Casimir bounds for Cr₈ as a closed ladder of 4 rungs with crossed diagonals

All 8 sites are Cr³⁺ (s = 3/2). H = Σ J Sᵢ·Sⱼ over 20 bonds (model values, cm⁻¹):
J = 20 on 1–2, 1–4, 2–3, 3–4, 5–6, 5–8, 6–7, 7–8
J = 16 on 1–6, 1–8, 2–5, 2–7, 3–6, 3–8, 4–5, 4–7
J = 6 on 1–5, 2–6, 3–7, 4–8
Bound E₀, the lowest of its 65,536 energies, by splitting H into solvable pieces.

Bounds are rounded outwards (lower ones down, upper ones up). Gaps, the slack and its shares come from the printed numbers.

If H is a sum of pieces, E₀ is at least the sum of their lowest eigenvalues. S(A) sums the spins on the sites A, so S(A)² = Σ s(s+1) + 2Σ Sᵢ·Sⱼ. Two such spins of sizes a and b, coupled to c (written a ⊗ b → c), have S(A)·S(B) = [c(c+1) − a(a+1) − b(b+1)]/2. Images are under the 16 symmetries generated by (2 4)(6 8), (1 2)(3 4)(5 6)(7 8) and (1 5)(2 6)(3 7)(4 8).

Minimizing each bond, E₀ ≥ −8×20×(3/2)×(3/2 + 1) − 4×6×(3/2)×(3/2 + 1) − 8×16×(3/2)×(3/2 + 1) = −1170. That would need S₁·S(2,4,5,6,8) = −5×3.75 = −18.75, below its minimum −12.75.

A star is a site with some of its neighbours. A linear program shares the couplings among stars:
  3 S₁·S(2,4,5,6,8) ≥ −3×(3/2)×(15/2 + 1) = −38.25 [8 images]
  3 S₁·S(2,4,6,8) ≥ −3×(3/2)×(6 + 1) = −31.5 [8 images]
  2 S₁·S(2,4,6) ≥ −2×(3/2)×(9/2 + 1) = −16.5 [16 images]
Pairs in several pieces get their full J: 4×3 + 4×2 = 20 on 1–2; 2×3 = 6 on 1–5; 4×3 + 2×2 = 16 on 1–6 (and pairs equivalent by symmetry). So E₀ ≥ −8×38.25 − 8×31.5 − 16×16.5 = −822. No weights do better: ⟨Sᵢ·Sⱼ⟩ = −3 on 1–2, 1–4, 2–3, 3–4, 5–6, 5–8, 6–7, 7–8; −2.25 on 1–5, 1–6, 1–8, 2–5, 2–6, 2–7, 3–6, 3–7, 3–8, 4–5, 4–7, 4–8 obeys all such inequalities at this energy. But it makes S(1,2,5,6)² = 15 + 2×(−2×3 − 4×2.25) = −15, below its minimum 0.

Adding triangles and tetrahedra:
  6.5 S₁·S(2,4,6,8) ≥ −6.5×(3/2)×(6 + 1) = −68.25 [8 images]
  1.5 S(1,2,5,6)² ≥ 0; likewise S(1,4,5,8)², S(2,3,6,7)² and S(3,4,7,8)²
  2 S₁·S(2,4) ≥ −2×(3/2)×(3 + 1) = −12 [8 images]
Pairs in several pieces get their full J: 2×6.5 + 3 + 2×2 = 20 on 1–2; 2×3 = 6 on 1–5; 2×6.5 + 3 = 16 on 1–6 (and pairs equivalent by symmetry). Subtract the squares' s(s+1) terms, 24×3.75 = 90. So E₀ ≥ −8×68.25 − 8×12 − 90 = −732. Bicliques such as S(1,3,5,7)·S(2,4,6,8) gain nothing.

S(A)², S(B)² and S(A)·S(B) commute, so mixed pieces are solvable too, bonded or not:
  8 S(1,5)·S(2,4,6,8) + 3 S(1,5)² is least at 3 ⊗ 6 → 3: 8×(−21) + 3×12 = −132 [4 images]
  2 S₁·S(2,4) ≥ −2×(3/2)×(3 + 1) = −12 [8 images]
Pairs in several pieces get their full J: 2×8 + 2×2 = 20 on 1–2; 2×8 = 16 on 1–6 (and pairs equivalent by symmetry). Subtract the squares' s(s+1) terms, 24×3.75 = 90. So E₀ ≥ −4×132 − 8×12 − 90 = −714.

Any state's mean energy bounds E₀ from above. A collinear state with 2, 4, 6, 8 down frustrates 1–5, 2–6, 3–7, 4–8 and gives −8×45 − 8×36 + 4×13.5 = −594. In a coupled state Sᵢ acts as gᵢS(A) (projection theorem), with g = 1 at first. Joining A to B adds the energy K times the product S(A)·S(B), where K = Σ J gᵢgⱼ over the bonds between them:
  Align S(1,3,5,7) to 6: g = 1/4, inner bonds 2×6×2.25 = 27.
  Align S(2,4,6,8) to 6: g = 1/4, inner bonds 2×6×2.25 = 27.
  S(1,3,5,7) with S(2,4,6,8), 6 ⊗ 6 → 0: product (0 − 42 − 42)/2 = −42, K = 8×20×(1/4)×(1/4) + 8×16×(1/4)×(1/4) = 18, energy −756.
So E₀ ≤ 2×27 − 756 = −702, with S = 0.

method | certified E₀ | relative gap to −702.949
20 bonds | ≥ −1170.00 | 66%
+ 208 stars | ≥ −822.00 | 17%
+ 20 triangles and tetrahedra | ≥ −732.00 | 4.1%
+ 129 bicliques | ≥ −732.00 | 4.1%
12 pieces as above | ≥ −714.00 | 1.6%
SDP, ⟨O†O⟩ ≥ 0 for O linear in the spins (5 moments, <0.1 s) | ≥ −990.01 | 41%
SDP, O quadratic (49 moments, 0.1 s) | ≥ −703.016 | 0.0095%
collinear | ≤ −594.00 | 15%
coupled | ≤ −702.00 | 0.14%
matrix-product state (43 multiplets kept, S = 0, 0.6 s) | ≤ −702.949 | 0

Uncertified ⟨Sᵢ·Sⱼ⟩, averaged over images, in the matrix-product state (coupled state in brackets): −2.68 (−2.63) on 1–2, 2.24 (2.25) on 1–5, −2.56 (−2.63) on 1–6. The last split's slack, −702.949 + 714 = 11.051, divides among its pieces by how far their means in that state (from unrounded correlations) exceed their minima:
piece | mean | minimum | share with images
2 S₁·S(2,4) | −10.72 | −12 | 93%
8 S(1,5)·S(2,4,6,8) + 3 S(1,5)² | −131.79 | −132 | 8%
Rounding makes the shares total 101%.